Weighted clusters for the SU(4) Heisenberg model on the kagome lattice with bonds across the hexagons, J = (0.6, 1)

SU(4) spins, each with four colours, sit on the infinite kagome lattice with bonds across the hexagons. Its 2D cell has three sites (A1 to A3), and A2(0,1) is A2 shifted by (0,1) cells. Each cell's nine bonds form two symmetry classes:
class 1, J₁ = 0.6: A1–A2, A1–A2(0,1), A1–A3, A1–A3(−1,1), A2–A3, A2–A3(−1,0) (making a connected net)
class 2, J₂ = 1: A1–A1(1,0), A2–A2(1,−1), A3–A3(0,1) (diameters of the hexagons, making chains)
H = Σ J Pᵢⱼ counts each bond once. Pᵢⱼ swaps two sites' colours. Bound the ground-state energy per site, e.

Bounds are rounded outwards (lower ones down, upper ones up), and a tiny safety margin can shift even round values. Unless stated otherwise, gaps and percentages come from the printed numbers.

Let p₁, p₂ be the means of ⟨P⟩ over each class. Then e = 1.2 p₁ + p₂. The contents of Young diagrams with at most four rows show p₂ ≥ −1 on a bond and 4p₁ + 2p₂ ≥ −3 on a six-arm star (A1, A2, A3, A1(1,0), A1(−1,0), A2(0,1), A3(−1,1)). Multiplying by 0.4 and 0.3 and summing gives e ≥ −1.3000.

Any state bounds e from above. These repeat a unit along the given cell vectors, perhaps with commuting or disjoint gates on top, so that interval arithmetic can evaluate them on the infinite lattice.
optimized unit | repeated by | e ≤
nine unentangled spins | (1,1) (1,−2) | 10⁻⁶
two 8-site and two 4-site clusters | (3,−2) (1,2) | −0.4454
two 8-site and two 4-site clusters joined by twelve 2-site gates | (3,−2) (1,2) | −0.5005

For Anderson's cluster bound, spread one cell's total couplings, 3.6 for p₁ and 3 for p₂, over the matching terms in a cluster, to make an operator W. Averaged over its symmetry copies, ⟨W⟩ = 3e in the ground state, so e ≥ λ/3 for its lowest eigenvalue λ. The weights can be tuned, and other terms added with weights that cancel over equivalent places, since neither changes that average. These are five of 36 clusters tried with tuned weights, each the best trade-off of bound and simplicity in its size range, except IV, picked as a weaker contrast:
I, a class-2 bond with three of its ten neighbours: A1, A1(1,0), A2(0,1), A2(1,0), A3
II, A1 with its six neighbours: A1, A1(1,0), A1(−1,0), A2, A3, A2(0,1), A3(−1,1)
III, A1 with its six neighbours and one further site: A1, A2, A3, A2(0,1), A3(−1,1), A1(−1,0), A2(−1,1), A1(1,0)
IV, a class-2 bond with six of its ten neighbours: A1, A1(1,0), A1(−1,0), A1(2,0), A2, A3(1,0), A2(1,1), A3(−1,1)
V, A1 with its six neighbours and three further sites: A1, A2, A3, A2(0,1), A3(−1,1), A1(−1,0), A2(−1,1), A3(−1,0), A1(1,0), A2(1,0)

The table has certified lower bounds on e, with the number of free weights in brackets. The gap is from a row's best bound to the best trial state's energy, relative to 1.0505, that state's depth below the infinite-temperature energy 0.55.
cluster | sites | bonds by class | equal weights | tuned weights | added pair terms | added three-site terms | gap | seconds
I | 5 | 4+2 | −1.5521 | −1.5271 (1) | −1.4521 (3) | −1.4521 (6) | 91% | 0.1
II | 7 | 6+2 | −1.5001 | −1.2455 (1) | −1.2423 (2) | none free | 71% | 0.3
III | 8 | 8+3 | −1.4431 | −1.1966 (9) | −1.1665 (21) | −1.1320 (55) | 60% | 1
IV | 8 | 4+3 | −1.8274 | −1.5656 (1) | −1.5587 (2) | none free | 101% | 0.3
V | 10 | 12+5 | −1.2546 | −1.1475 (15) | −1.0866 (36) | not run | 56% | 9
On V, tuned weights close 14% of the gap from −1.2546 and added pair terms 8.1%. The 7 sites of II beat the 8 of IV by 0.3164.

Number the sites of V from 1 to 10. Each row's terms share its weight evenly.
for | terms | equal weight | mean in a ground state of that W | tuned weight
p₁ | 1–2 | 0.3 | 0.005 | 0.67
p₁ | 1–3 | 0.3 | −0.140 | 0.54
p₁ | 1–4 | 0.3 | −0.156 | 0.67
p₁ | 1–5 | 0.3 | 0.043 | 0.68
p₁ | 2–3 | 0.3 | −0.443 | 0.05
p₁ | 2–8 | 0.3 | −0.760 | 0.07
p₁ | 3–10 | 0.3 | −0.763 | 0.1
p₁ | 4–5 | 0.3 | −0.337 | 0.1
p₁ | 5–7 | 0.3 | −0.785 | 0.05
p₁ | 6–7 | 0.3 | −0.069 | 0.25
p₁ | 6–8 | 0.3 | −0.110 | 0.26
p₁ | 9–10 | 0.3 | −0.127 | 0.16
p₂ | 1–6 | 0.6 | −0.812 | 1.38
p₂ | 1–9 | 0.6 | −0.920 | 0.86
p₂ | 2–7 | 0.6 | −0.894 | 0.22
p₂ | 4–10 | 0.6 | −0.918 | 0.29
p₂ | 5–8 | 0.6 | −0.909 | 0.25
Equal weights let p₁ be −0.785 on 5–7 but 0.043 on the equivalent 1–5. Tuning gives these two terms the weights 0.050 and 0.68, and both means become −0.329 in a mixture of the tuned W's lowest states. For the Young diagrams [3,3,2,2], [4,3,2,1], [3,3,3,1], [4,2,2,2], [4,4,1,1], W's lowest levels are −3.4427, −3.3956, −3.3901, −3.3810, −3.2790, and no other sector goes below the least of them. With these rounded weights, interval Cholesky factorization proves W ≥ −3.4427, so e ≥ −1.1476. The table's −1.1475 comes from a separate certificate, with the weights tuned to seven decimals.

That optimum still tells apart operators that the lattice makes equivalent. Added terms equalize the sets (a), (b) and (c) in turn, each the best of up to four tried, using 17 of the 21 further free weights.
set | added terms | mean just before its turn | weight
(a) | P on 1–7 | 0.400 | 0.135
(a) | P on 1–8 | 0.402 | 0.129
(a) | P on 1–10 | 0.312 | 0.158
(a) | P on 2–5 | 0.401 | −0.021
(a) | P on 2–6 | −0.226 | −0.085
(a) | P on 3–4 | 0.424 | −0.002
(a) | P on 3–9 | −0.067 | −0.071
(a) | P on 4–9 | −0.434 | −0.086
(a) | P on 5–6 | −0.146 | −0.102
(a) | P on 7–8 | −0.780 | −0.055
(b) | P on 2–9 | 0.064 | −0.009
(b) | P on 3–6 | −0.086 | −0.067
(b) | P on 3–7 | 0.123 | 0.006
(b) | P on 4–6 | 0.105 | −0.008
(b) | P on 4–8 | 0.089 | −0.011
(b) | P on 5–9 | 0.092 | 0.041
(b) | P on 5–10 | 0.236 | 0.048
(c) | P on 6–10 | 0.276 | 0.013
(c) | P on 7–9 | 0.305 | 0.015
(c) | P on 8–9 | 0.181 | −0.028
The 17 earlier weights are now 0.654, 0.533, 0.626, 0.698, 0.037, 0.102, 0.055, 0.085, 0.138, 0.232, 0.235, 0.205, 1.247, 1.094, 0.215, 0.171, 0.273. With this rounding, W ≥ −3.2612, so e ≥ −1.0871, a gain of 0.0605. With unrounded weights, the three steps bring 94%, 5% and 1% of the gain. The table's −1.0866 comes from a separate certificate, with all 36 free weights tuned to seven decimals.

The best lower bound is the table's entry for V with added pair terms, whose certificate isn't printed. So −1.0866 ≤ e ≤ −0.5005, which is 0.5005 to 1.0866 below the unentangled state's 0.
uncertified mean | optimum of cluster V | best trial state | difference × coefficient in e
p₁ | −0.2285 | 0.1878 | 0.4996
p₂ | −0.8123 | −0.7259 | 0.0864
The last column adds up to 0.5860, which differs from cluster V's gap of 0.5861 owing to rounding.

Retuning cluster III, without added terms, at other values of J₁ gives these bounds, beside its uncertified means:
J₁ | e ≥ | p₁ | p₂
0 | −1.0001 | 0.14 | −1.00
0.2 | −1.0335 | −0.12 | −0.98
0.4 | −1.0990 | −0.20 | −0.94
0.8 | −1.3289 | −0.38 | −0.73
1 | −1.5001 | −0.50 | −0.51
1.4 | −1.9654 | −0.62 | −0.22
Used as a trial state at another J₁, the original ground state has energy e + (2p₁)(J₁ − 0.6), which can't be below that row's bound. Since e ≤ −0.5005, J₁ = 1.4 gives p₁ ≥ (−1.9654 + 0.5005)/1.6 ≥ −0.916 and J₁ = 0 gives p₁ ≤ (−1.0001 + 0.5005)/(−1.2) ≤ 0.417.